A ground-state bootstrap for a spin-½ chain with XX and Z terms

Each site n ∈ ℤ has a spin ½, with Pauli matrices Xₙ, Yₙ, Zₙ, and

H = Σₙ [−XₙXₙ₊₁ + 2 Zₙ].

Without a trial state, bound ⟨Zₙ⟩ and the energy per site, e, in every translation-invariant ground state.

Bounds are rounded outwards (lower ones down, upper ones up). Widths and percentages come from the printed bounds.

A ground state is stationary and no local operator A can lower its energy, so ⟨[H, A]⟩ = 0 and ⟨A†[H, A]⟩ ≥ 0. Here

[H, Xₙ] = 2i(2Yₙ),
[H, Yₙ] = 2i(−2Xₙ − Xₙ₋₁Zₙ − ZₙXₙ₊₁),
[H, Zₙ] = 2i(Xₙ₋₁Yₙ + YₙXₙ₊₁).

A semidefinite program over locally translation-invariant density matrices on three spins gives only ⟨Zₙ⟩ ≥ −1. Each line adds one equation, or the real part of one inequality, rescaled and with its strings translated to the origin. It was picked for its gain and brevity, from up to 12 violated ones tried at that step. Its value at the previous optimum and the program's new bound follow. Any last steps that gained almost nothing are left out.
- A = X₁Y₂: ⟨Z₁ + 2X₁X₂ − 2Y₁Y₂ + X₁Z₂X₃⟩ = 0 (was −1.00), and now ⟨Zₙ⟩ ≥ −0.964.

Starting afresh from ⟨Zₙ⟩ ≤ 1:
- A = 2X₁X₂ − iY₁X₂: ⟨10Z₁ − X₁X₂ + 4Z₁Z₂⟩ ≤ −4 (was 14.00), and now ⟨Zₙ⟩ ≤ 0.011.
- A = 2X₂ − iY₂ + iZ₁Y₂: ⟨2Z₁ − 2X₁X₂ − 2Z₁Z₂ + Z₁X₂X₃⟩ ≤ −4 (was 1.49), and now ⟨Zₙ⟩ ≤ −0.531.
- A = 2X₁ − 2iY₁ + Z₁X₂: ⟨10Z₁ − 7X₁X₂ − 2Y₁Y₂ + 2X₁X₃ + X₁Z₂X₃⟩ ≤ −10 (was −8.93), and now ⟨Zₙ⟩ ≤ −0.714.
- A = X₁Y₂: ⟨Z₁ + 2X₁X₂ − 2Y₁Y₂ + X₁Z₂X₃⟩ = 0 (was 0.25), and now ⟨Zₙ⟩ ≤ −0.733.

Starting afresh from e ≤ 2.155:
- A = 2X₁X₂ − iX₁Y₂ − iY₁X₂: ⟨16Z₁ − 2X₁X₂ + Y₁Y₂ + 8Z₁Z₂⟩ ≤ −8 (was 22.77), and now e ≤ 0.001.
- A = 2X₁ − iY₁ + iY₁Z₂: ⟨2Z₁ − 2X₁X₂ − 2Z₁Z₂ + X₁X₂Z₃⟩ ≤ −4 (was 2.00), and now e ≤ −1.875.
- A = Z₁X₂ − iZ₁Y₂: ⟨2Z₁ − 2X₁X₂ − X₁X₂Z₃⟩ ≤ −2 (was −1.72), and now e ≤ −1.927.

The state may be averaged over complex conjugation and over the Pauli strings that commute with H, which settles many equations. With the remaining ones that fit the window (for single strings A within it), and the inequalities of all A on k adjacent spins, the bounds are as follows. Where a smaller program happened to certify slightly more, the tables keep its bound. Widths are those of e, relative to the estimate |e| ≈ 2.12708 from the trial state below.

spins | k | equations | ⟨Zₙ⟩ | e | width / |e| | time
3 | 2 | 2 | −0.964 to −0.843 | −2.155 to −2.061 | 4.4% | 0.09 s
4 | 3 | 12 | −0.948 to −0.922 | −2.136 to −2.118 | 0.85% | 0.4 s
5 | 3 | 56 | −0.941 to −0.928 | −2.1302 to −2.1239 | 0.30% | 1 s
6 | 3 | 240 | −0.9370 to −0.9313 | −2.1283 to −2.1257 | 0.12% | 13 s

A matrix-product state of bond dimension 8 has ⟨Zₙ⟩ = −0.9342 and proves e ≤ −2.12708. On six spins:

conditions | ⟨Zₙ⟩
equations only | −0.9370 to 0.937
equations, k = 1 | −0.9370 to −0.836
equations, k = 2 | −0.9370 to −0.885
equations, k = 3 | −0.9370 to −0.9313
e ≤ −2.12708 only | −0.945 to −0.917
equations, k = 3, e ≤ −2.12708 | −0.9346 to −0.9313

The interval from commutators, of width 0.0057, is 4.9 times narrower than the one from the trial energy, of width 0.028. On six spins positivity alone gives e ≥ −2.1283, and commutators add nothing to these digits. Without a trial state, the best bounds are −0.9370 ≤ ⟨Zₙ⟩ ≤ −0.9313 and −2.1283 ≤ e ≤ −2.1257. They come from the first table's row for six spins. The programs' certificates are not printed.